Raising a lower bound with cutting planes, one fixed square at a time: one C–H σ bond and two lone pairs of thiirane with its C2–H7 bond stretched to 2.75 Å

Thiirane (C₂H₄S, SMILES C1CS1, with its heavy atoms numbered from the left), with its C2–H7 bond stretched from 1.08 to 2.75 Å. We keep 6 electrons in 4 localized RHF/cc-pVDZ orbitals, and freeze the other 26. Filled in the mean field: 1 = s(S), 2 = p(S), 3 = σ(C2–H7). Empty: 4 = σ*(C2–H7).

Let a_p and b_p remove an up and a down electron from orbital p, and E_pq = a_p†a_q + b_p†b_q. Then H = Σ h_pq E_pq + ½ Σ (pq|rs) (E_pq E_rs − δ_qr E_ps) is defined by these rounded integrals, with h_pq = h_qp and (pq|rs) = (qp|rs) = (rs|pq). Any others are set to zero. That can drop small repulsion integrals, apart from their mean field, which we add to h. With that and the rounding, this H is only a model of the active space. Energies are in millihartree.
h11 = −2470, h22 = −2038, h33 = −1430, h44 = −1416, h12 = 10, h13 = 15, h14 = 3, h23 = 73, h24 = −109, h34 = −170
(11|11) = 566, (11|22) = 448, (11|33) = 170, (11|44) = 205, (22|22) = 446, (22|33) = 195, (22|44) = 232, (33|33) = 383, (33|44) = 386, (44|44) = 428
(12|12) = 84, (14|14) = 8, (23|23) = 10, (24|24) = 25, (34|34) = 161
(11|14) = −3, (11|23) = −6, (11|24) = 65, (11|34) = 46, (22|13) = −3, (22|23) = −12, (22|24) = 53, (22|34) = 52, (33|12) = −5, (33|13) = −2, (33|23) = 3, (33|24) = −44, (33|34) = −23, (44|12) = −2, (44|13) = −2, (44|23) = −9, (44|24) = −45, (44|34) = 26
(12|13) = 4, (12|14) = 23, (12|23) = −3, (12|34) = 3, (13|14) = 2, (23|34) = −36, (24|34) = 4

E₀ is the lowest energy of this finite-basis H for 6 electrons with total spin 0. ⟨H⟩ is linear in the moments γ_pq = ⟨E_pq⟩ and Γ(pq|rs) = ⟨E_pq E_rs⟩ − δ_qr γ_ps, the spin-free one- and two-electron reduced density matrices (RDMs). As H is real, we can take the state to be real, with γ_pq = γ_qp and Γ(pq|rs) = Γ(rs|pq) = Γ(qp|sr). Minimizing ⟨H⟩ over all values of the moments that meet a chosen set of necessary conditions is a semidefinite program, and gives a lower bound (the variational 2-RDM method, or bootstrap).

Our operators are the excitations E_pq, the triplet excitations M_pq = √6 b_p†a_q, the singlet pairs S_pq = b_q a_p + b_p a_q, the triplet pairs T_pq = √6 a_q a_p, the hole pairs S† and T†, and c_p = √2 a_p and c†. The square roots only clear fractions. Averaging a state over all directions of its spin leaves γ and Γ unchanged, so we always do so, for trial states too. Then γ and Γ determine the averages of our operators' products. Normal ordering gives
⟨E_pq†E_rs⟩ = δ_pr γ_qs + Γ(qp|rs)
⟨M_pq†M_rs⟩ = 3δ_pr γ_qs − Γ(qp|rs) − 2Γ(qs|rp)
⟨S_pq†S_rs⟩ = Γ(pr|qs) + Γ(ps|qr)
For holes, add 2δ_pq w_rs + 2δ_rs w_pq − δ_ps w_rq − δ_rq w_ps to each Γ(pq|rs), where w = δ − γ.

The N-representability conditions that we impose are:
- Sum rules, two for the number of electrons and one for the total spin: Σ γ_pp = 6, Σ_r Γ(pq|rr) = 5γ_pq and Σ_r Γ(pr|rq) = −γ_pq.
- Box bounds: 0 ≤ γ_pp ≤ 2, 0 ≤ Γ(pp|qq) ≤ 4, and any other γ is within ±1 and Γ within ±2.
- ⟨A†A⟩ ≥ 0 for each single operator A above.
- The square O†O has ⟨O†O⟩ ≥ 0 for every real combination O of the operators in a chosen basis, so that their moment matrix ⟨A†B⟩ is positive semidefinite. It has a block for each type of operator, and the constant 1 counts as type E. Complete blocks give the P (S, T), Q (S†, T†) and G (E, M) conditions. With only two holes, Q alone would already be exact.

This H is small enough to diagonalize, so we do that first. To make a trial state, we take the main kets of the exact lowest state, and optimize and round their amplitudes. This trial state, which we don't normalize, gives an upper bound. In its kets, pq creates the singlet pair a_p†b_q† + a_q†b_p†, and pp creates a_p†b_p†.
ψ = 50|11 22 33⟩ − 22|11 22 44⟩ + 3|11 22 34⟩ + 3|11 24 33⟩ + 2|11 23 44⟩
Its energy is U ≈ −7489.131, and its correlation energy, counted from its first ket, is 72. The orbitals hold 2.00, 1.99, 1.67 and 0.34 electrons. By the gap we mean U minus the lower bound, and by a gain or loss a rise or fall of the lower bound. We also solve with complete blocks beforehand, and use that bound and E₀ to judge our progress and decide when to stop.

We start with the operators that act only within orbitals {3, 4}:
Block E: 1, E33, E34, E43, E44
Block M: M33, M34, M43, M44
Block S: S33, S34, S44
Block S†: S33†, S34†, S44†
Block T: T34
Block T†: T34†
Block c: c3, c4
Block c†: c3†, c4†
The bound is then −9333.

Instead of enlarging the basis, we now add cutting planes: single conditions ⟨O†O⟩ ≥ 0, in which O has up to 4 terms with fixed coefficients. The most violated cut on a few operators is the lowest eigenvector of their moment matrix at the minimizer. We also try 1 − θ times that matrix plus θ times the trial state's, which favours an O that nearly annihilates ψ. The eigenvectors are scaled and rounded to integers.

If the square averages to −v at the minimizer and to s in ψ, then moving the minimizer a fraction v/(v + s) of the way to ψ satisfies the cut. So its gain has the ceiling gap × v/(v + s). At each step we search all the operators, in the basis or not, for small sets that give a violated cut, and shortlist up to ten by cheap estimates that use ψ. We make their cuts for θ = 0, 0.5, 0.8 and 0.95, and discard any that the minimizer satisfies. We try the rest by solving again, and keep the best. Those that we show or work through are picked afterwards: the winner, and a random sample that favours cuts from the same set. Choices are made before rounding, and ties or very near ties are broken arbitrarily. Gains, losses and computed bounds follow from the rounded gaps, so a very small gain or loss shows as zero. Moments, matrix entries, weights and other diagnostics are each rounded from unrounded values, so they can disagree in the last digits, or show as zero when small. Numbers are computed in floating point unless they are called proved. Proved bounds are rounded outwards, and the windows between them come from the printed numbers, as do percentages. By the minimizer we mean the optimal moments, taken near their analytic centre if they aren't unique.

The dual solution is a certificate: it writes ⟨H⟩ as the bound plus nonnegative terms, such as weighted squares. A term's slack is its value in ψ, so the slacks add up to the gap and show where the bound, or ψ, falls short. In a tight certificate, an operator's square can therefore have a large weight only if the operator nearly annihilates ψ. A certificate's split into squares isn't unique, so squares that we quote in different places can come from different splits.

Step 1. The gap is 1844. We try 6 cuts, and show 4.
Slack in each block or other part of the certificate, leaving out any that rounds to zero: box bounds 1841, single operators 2, M 1.
Terms with most slack, taking at most one from each block: 128(2 − Γ(24|33)) has 231; 110(2 − Γ(24|44)) has 221; 90(2 + Γ(11|24)) has 198.
The minimizer has Γ(11|24) = −2 (0.19 in ψ; coefficient 130 in ⟨H⟩, counting every term with this moment) and Γ(12|41) = −2 (−0.10 in ψ; coefficient 46 in ⟨H⟩). For A = M12 and B = M14,
⟨A†A⟩ = 3γ22 − 2Γ(11|22) − Γ(12|21) = 0
⟨A†B⟩ = 3γ24 − 2Γ(11|24) − Γ(12|41) = 6, ⟨B†B⟩ = 3γ44 − 2Γ(11|44) − Γ(14|41) = 0
In ψ, these entries are 0; 0, 0.
θ | O | ⟨O†O⟩ | in ψ | ceiling | gain
0 | A − B | −12 | 0 | 1844 | 435
0.95 | M24 + M33 | −12 | <0.1 | 1844 | 354
0 | S12† + S14† | −8.0 | 0 | 1844 | 472
0.5 | S23† − S34† | −8.0 | <0.01 | 1844 | 425
We keep the square of S12† + S14†. Since S14† puts an electron into the nearly full s(S), it nearly annihilates ψ, and its square averages to about 0 there.

Step 2. The gap is 1372. We try 9 cuts, and show 6.
Terms with most slack: 177(2 + Γ(22|24)) has 371; 84(2 + Γ(12|12)) has 168.
The minimizer has Γ(11|12) = −2 (0.00 in ψ; coefficient 0 in ⟨H⟩) and Γ(11|14) = 2 (0.00 in ψ; coefficient −6 in ⟨H⟩). For A = M11, B = M14 and C = M21,
⟨A†A⟩ = 3γ11 − 3Γ(11|11) = 0
⟨A†B⟩ = 3γ14 − 3Γ(11|14) = −8.40, ⟨B†B⟩ = 3γ44 − 2Γ(11|44) − Γ(14|41) = 0
⟨A†C⟩ = −3Γ(11|12) = 6, ⟨B†C⟩ = −3Γ(12|14) = 6, ⟨C†C⟩ = 3γ11 − 2Γ(11|22) − Γ(12|21) = 0
In ψ, these entries are 0; 0, 0; 0, 0, 0.03.
θ | O | ⟨O†O⟩ | in ψ | ceiling | gain
0 | A + B − C | −41 | <0.1 | 1372 | 33
0.5 | M13 + M22 + M23 − M24 | −65 | 0.1 | 1370 | 85
0 | M22 − M24 | −12 | <0.1 | 1372 | 353
0.5 | 2 S24 + S11 + S22 | −31 | 10 | 1037 | 176
0.8 | 4 S24 + S22 | −23 | 11 | 928 | 194
0 | S22† + S24† | −8.0 | 0.01 | 1370 | 353
We keep the square of M22 − M24. Since M24 puts an electron into the nearly full p(S), it nearly annihilates ψ, and its square averages to only 0.0079 there.

Step 3. The gap is 1019. We try 11 cuts, and show 5.
Slack by part: box bounds 1016, single operators 1, M 1, cuts 1.
Terms with most slack: 84(2 + Γ(12|12)) has 168; 72(2 − Γ(23|43)) has 141; 49(2 + Γ(11|24)) has 108.
The minimizer has Γ(12|12) = −2 (0.00 in ψ; coefficient 84 in ⟨H⟩). For A = E12 and B = E21,
⟨A†A⟩ = γ22 + Γ(12|21) = 0
⟨A†B⟩ = Γ(12|12) = −2, ⟨B†B⟩ = γ11 + Γ(12|21) = 0
In ψ, these entries are 0; 0, 0.01.
θ | O | ⟨O†O⟩ | in ψ | ceiling | gain
0 | A + B | −4.0 | 0.01 | 1016 | 168
0.5 | 2 E12 + 2 E21 − 2 E32 − E33 | −71 | 4.5 | 958 | 57
0 | M11 + M14 − M21 | −41 | <0.1 | 1019 | 33
0.5 | M12 − M21 | −12 | <0.1 | 1019 | 168
0.95 | S11† + S22† | −8.0 | 0 | 1019 | 168
We keep the square of E12 + E21.

Step 4. The gap is 851. We try 14 cuts, and show 5.
The minimizer has Γ(23|43) = 2 (0.04 in ψ; coefficient −72 in ⟨H⟩). For A = M23 and B = M34,
⟨A†A⟩ = 3γ33 − 2Γ(22|33) − Γ(23|32) = 0
⟨A†B⟩ = −3Γ(23|43) = −6, ⟨B†B⟩ = 3γ44 − 2Γ(33|44) − Γ(34|43) = 0.94
In ψ, these entries are 0.02; −0.13, 0.97.
θ | O | ⟨O†O⟩ | in ψ | ceiling | gain
0 | A + B | −11 | 0.7 | 800 | 131
0.8 | 2A + B | −23 | 0.5 | 833 | 138
0.5 | S11 + S24 + S34 + S44 | −30 | 4.8 | 734 | 38
0.95 | 2 S24 + S44 | −14 | 2.0 | 745 | 34
0.8 | 2 S24† − S33† | −15 | 0.3 | 834 | 138
We keep the square of 2 M23 + M34.

Step 5. The gap is 713. We try 14 cuts, and show 5.
Slack by part: box bounds 707, single operators 1, cuts 5.
The minimizer has Γ(12|14) = −2 (0.00 in ψ; coefficient 46 in ⟨H⟩). For A = M14 and B = M21,
⟨A†A⟩ = 3γ44 − 2Γ(11|44) − Γ(14|41) = 0
⟨A†B⟩ = −3Γ(12|14) = 6, ⟨B†B⟩ = 3γ11 − 2Γ(11|22) − Γ(12|21) = 0
In ψ, these entries are 0; 0, 0.03.
θ | O | ⟨O†O⟩ | in ψ | ceiling | gain
0 | A − B | −12 | <0.1 | 713 | 92
0.95 | M11 + M14 − M21 | −41 | <0.1 | 713 | 33
0 | S11 + S24 + S34 + S44 | −30 | 4.8 | 615 | 38
0.5 | 2 S24 + 2 S44 + S11 | −56 | 7.9 | 625 | 60
0 | T12† + T14† | −4.0 | 0 | 713 | 99
We keep the square of T12† + T14†.

Step 6. The gap is 614. We try 10 cuts, and show 4.
Terms with most slack: 46(2 + Γ(12|14)) has 92; 41(2 − Γ(23|34)) has 86.
The minimizer has Γ(23|34) = 2 (−0.09 in ψ; coefficient −72 in ⟨H⟩) and Γ(24|33) = 2 (0.19 in ψ; coefficient −88 in ⟨H⟩). For A = M24 and B = M33,
⟨A†A⟩ = 3γ44 − 2Γ(22|44) − Γ(24|42) = 0
⟨A†B⟩ = −2Γ(23|34) − Γ(24|33) = −6, ⟨B†B⟩ = 3γ33 − 3Γ(33|33) = 0.01
In ψ, these entries are 0.01; −0.01, 0.03.
θ | O | ⟨O†O⟩ | in ψ | ceiling | gain
0 | A + B | −12 | <0.1 | 614 | 138
0.5 | 2 E12 − 2 E23 − 2 E32 − E33 | −70 | 4.5 | 577 | 63
0.5 | M11 + M14 − M21 | −41 | <0.1 | 614 | 33
0.5 | S23† − S34† | −8.0 | <0.01 | 614 | 138
We keep the square of M24 + M33.

Step 7. The gap is 476. We try 11 cuts, and show 4.
The minimizer has Γ(12|14) = −2 (0.00 in ψ; coefficient 46 in ⟨H⟩). For A = E14 and B = E21,
⟨A†A⟩ = γ44 + Γ(14|41) = 0
⟨A†B⟩ = Γ(12|14) = −2, ⟨B†B⟩ = γ11 + Γ(12|21) = 0
In ψ, these entries are 0; 0, 0.01.
θ | O | ⟨O†O⟩ | in ψ | ceiling | gain
0 | A + B | −4.0 | 0.01 | 475 | 92
0.8 | 2 E12 − 2 E23 − 2 E32 − E33 | −70 | 4.5 | 447 | 62
0.5 | 2 E12 + E41 | −6.4 | 1.7 | 376 | 73
0.5 | M11 + M14 − M21 − M23 | −67 | <0.1 | 476 | 39
We keep the square of E14 + E21.

Step 8. The gap is 384. We try 17 cuts, and show 6.
Terms with most slack: 26(2 + Γ(23|33)) has 51; 25(2 + Γ(24|24)) has 50.
The minimizer has Γ(23|33) = −2 (−0.01 in ψ; coefficient 6 in ⟨H⟩) and Γ(12|23) = 2 (0.00 in ψ; coefficient −6 in ⟨H⟩). For A = E12, B = E23, C = E32 and D = E33,
⟨A†A⟩ = γ22 + Γ(12|21) = 0
⟨A†B⟩ = Γ(12|32) = 2, ⟨B†B⟩ = γ33 + Γ(23|32) = 0
⟨A†C⟩ = Γ(12|23) = 2, ⟨B†C⟩ = Γ(23|23) = −2, ⟨C†C⟩ = γ22 + Γ(23|32) = 0.37
⟨A†D⟩ = Γ(12|33) = 2, ⟨B†D⟩ = Γ(23|33) = −2, ⟨C†D⟩ = γ23 + Γ(23|33) = −2.80, ⟨D†D⟩ = γ33 + Γ(33|33) = 3.26
In ψ, these entries are 0; 0, 0.01; 0, 0, 0.33; 0, −0.01, −0.04, 3.33.
θ | O | ⟨O†O⟩ | in ψ | ceiling | gain
0 | A − B − C − D | −22 | 3.6 | 330 | 73
0.5 | 2A − 2B − 2C − D | −70 | 4.5 | 361 | 62
0.95 | 2A − 2B − C | −32 | 0.4 | 379 | 23
0.5 | M13 + M22 + M23 | −41 | <0.1 | 384 | 54
0.8 | M23 − M33 | −12 | <0.1 | 384 | 51
0.95 | 7 S23† + S33† | −33 | 1.7 | 365 | 33
We keep the square of E12 − E23 − E32 − E33.

Step 9. The gap is 311. We try 15 cuts, and show 6.
Slack by part: box bounds 291, single operators 1, cuts 19.
The minimizer has Γ(24|24) = −2 (0.00 in ψ; coefficient 25 in ⟨H⟩). For A = S22† and B = S44†,
⟨A†A⟩ = 4 − 4γ22 + 2Γ(22|22) = 0
⟨A†B⟩ = 2Γ(24|24) = −4, ⟨B†B⟩ = 4 − 4γ44 + 2Γ(44|44) = 3.29
In ψ, these entries are 0; 0, 3.30.
θ | O | ⟨O†O⟩ | in ψ | ceiling | gain
0 | 2A + B | −13 | 3.3 | 248 | 40
0.8 | 4A + B | −29 | 3.3 | 279 | 45
0.95 | 12A + B | −93 | 3.3 | 300 | 48
0 | 2 E24 + E42 | −6.4 | 1.7 | 246 | 40
0.5 | M11 + M14 − M31 | −40 | 1.0 | 303 | 27
0.8 | T13† − T14† | −7.8 | 0 | 311 | 16
We keep the square of 12 S22† + S44†.

Step 10. The gap is 262.5. We try 11 cuts, and show 5.
Terms with most slack: 14(2 + Γ(11|23)) has 27; 12(2 − Γ(11|34)) has 23.
The minimizer has Γ(22|23) = 2 (−0.04 in ψ; coefficient −24 in ⟨H⟩) and Γ(23|33) = −2 (−0.01 in ψ; coefficient 6 in ⟨H⟩). For A = M22, B = M23 and C = M33,
⟨A†A⟩ = 3γ22 − 3Γ(22|22) = 0
⟨A†B⟩ = 3γ23 − 3Γ(22|23) = −8.40, ⟨B†B⟩ = 3γ33 − 2Γ(22|33) − Γ(23|32) = 0
⟨A†C⟩ = −Γ(22|33) − 2Γ(23|32) = 0, ⟨B†C⟩ = −3Γ(23|33) = 6, ⟨C†C⟩ = 3γ33 − 3Γ(33|33) = 0.01
In ψ, these entries are 0.03; 0, 0.02; −0.01, 0.02, 0.03.
θ | O | ⟨O†O⟩ | in ψ | ceiling | gain
0 | 2A + 2B − C | −91 | 0.2 | 262 | 36.1
0.95 | 3 E23 + E32 + E44 | −27 | 0.6 | 257 | 13.4
0.95 | 2 M11 + 2 M14 − M31 | −114 | 1.0 | 260 | 28.5
0.5 | 2 S11† − 2 S14† + S34† | −61 | <0.1 | 263 | 23.0
0.8 | S11† + S23† | −8.0 | 0.01 | 262 | 16.0
We keep the square of 2 M22 + 2 M23 − M33.

Step 11. The gap is 226.4. We try 8 cuts, and show 5.
Slack by part: box bounds 207, cuts 19.
The minimizer has Γ(12|13) = −2 (0.00 in ψ; coefficient 8 in ⟨H⟩). For A = E13 and B = E21,
⟨A†A⟩ = γ33 + Γ(13|31) = 0
⟨A†B⟩ = Γ(12|13) = −2, ⟨B†B⟩ = γ11 + Γ(12|21) = 0
In ψ, these entries are 0; 0, 0.01.
θ | O | ⟨O†O⟩ | in ψ | ceiling | gain
0 | A + B | −4.0 | 0.01 | 226 | 16.0
0 | M11 + M14 − M31 | −40 | 1.0 | 221 | 28.8
0.95 | M13 − M21 | −12 | <0.1 | 226 | 16.0
0.8 | 2 S11† − 2 S14† + S24† | −63 | <0.1 | 226 | 21.9
0 | T13† − T14† | −7.8 | 0 | 226 | 15.5
We keep the square of M11 + M14 − M31.

Steps 12 to 26, showing only what we keep:
step | gap | θ | O | ⟨O†O⟩ | in ψ | ceiling | gain
12 | 197.6 | 0 | S11† + S23† + S44† | −21 | 3.0 | 173 | 41.4
13 | 156.2 | 0.95 | 4 c2† − c3† | −7.7 | 0.19 | 152 | 19.3
14 | 136.9 | 0 | 2 E12 + 2 E34 + E22 + E43 | −39 | 4.7 | 122 | 31.1
15 | 105.8 | 0 | T13† − T14† | −7.7 | 0 | 106 | 15.4
16 | 90.4 | 0.95 | 2 E23 + E11 + E32 − E33 | −30 | 0.7 | 88 | 15.3
17 | 75.1 | 0.8 | 2 M22 − M32 | −17 | 0.7 | 72 | 8.6
18 | 66.5 | 0 | M11 − M21 | −11 | <0.1 | 67 | 7.2
19 | 59.3 | 0.5 | E12 − E21 − E34 | −6.8 | 0.34 | 56 | 6.7
20 | 52.6 | 0 | S11† − S34† | −8.0 | 0.01 | 53 | 4.0
21 | 48.6 | 0 | M13 − M33 | −11 | <0.1 | 49 | 3.8
22 | 44.8 | 0 | 2 S23† + 2 S24† − S33† | −33 | 0.2 | 45 | 4.1
23 | 40.7 | 0.95 | 6 E13 + E44 | −22 | 0.7 | 39 | 3.7
24 | 37.0 | 0 | 2 S11† + S24† | −1.4 | 0.01 | 37 | 2.9
25 | 34.1 | 0.95 | 10 S24† + S44† | −37 | 0.5 | 34 | 1.8
26 | 32.3 | 0 | M23 − M33 | −0.56 | 0.008 | 32 | 0.4

With 26 cuts, the bound is −7521.0 and the gap is 31.9. We stop here to keep the program small. These are the cuts' weights in the final certificate, and what each is now worth:
step | gain when added | weight now | loss if removed now
1 | 472 | 67 | 532
2 | 353 | 33 | 395
3 | 168 | 43 | 172.0
4 | 138 | 5.9 | 135.9
5 | 99 | 31 | 209.0
6 | 138 | 11 | 129.2
7 | 92 | 0.15 | 0.0
8 | 73 | 3.0 | 38.8
9 | 48 | 0.52 | 48.3
10 | 36.1 | 0.58 | 31.9
11 | 28.8 | 1.0 | 35.7
12 | 41.4 | 2.0 | 42.0
13 | 19.3 | 3.6 | 9.1
14 | 31.1 | 1.0 | 26.7
15 | 15.4 | 2.5 | 19.1
16 | 15.3 | 1.0 | 22.8
17 | 8.6 | 0 | 0.0
18 | 7.2 | 0.67 | 8.0
19 | 6.7 | 1.0 | 6.4
20 | 4.0 | 0.50 | 4.0
21 | 3.8 | 0.33 | 4.0
22 | 4.1 | 0.13 | 3.8
23 | 3.7 | 0.17 | 3.9
24 | 2.9 | 5.7 | 5.1
25 | 1.8 | 0.050 | 1.9
26 | 0.4 | 0.67 | 0.4
Putting the cuts' terms into the basis instead (27 more operators), so that the solver can choose the coefficients, leaves a gap of 0.252.

Completing every block, which gives all of P, Q and G, would leave a gap of 0.252. Adding the T1 and T2 conditions as well, ⟨O†O + OO†⟩ ≥ 0 for every cubic O, would leave 0.252.

The sum-of-squares certificate for the conditions that we chose, rounded to rational numbers and verified in exact arithmetic, proves E₀ ≥ −7521.1.

With the trial state, we have proved −7521.1 ≤ E₀ ≤ −7489.1, a window of 32.0, or 44% of ψ's correlation energy. Our earlier diagonalization gave E₀ ≈ −7489.4, so the lower bound is off by 31.7 and the upper by 0.3.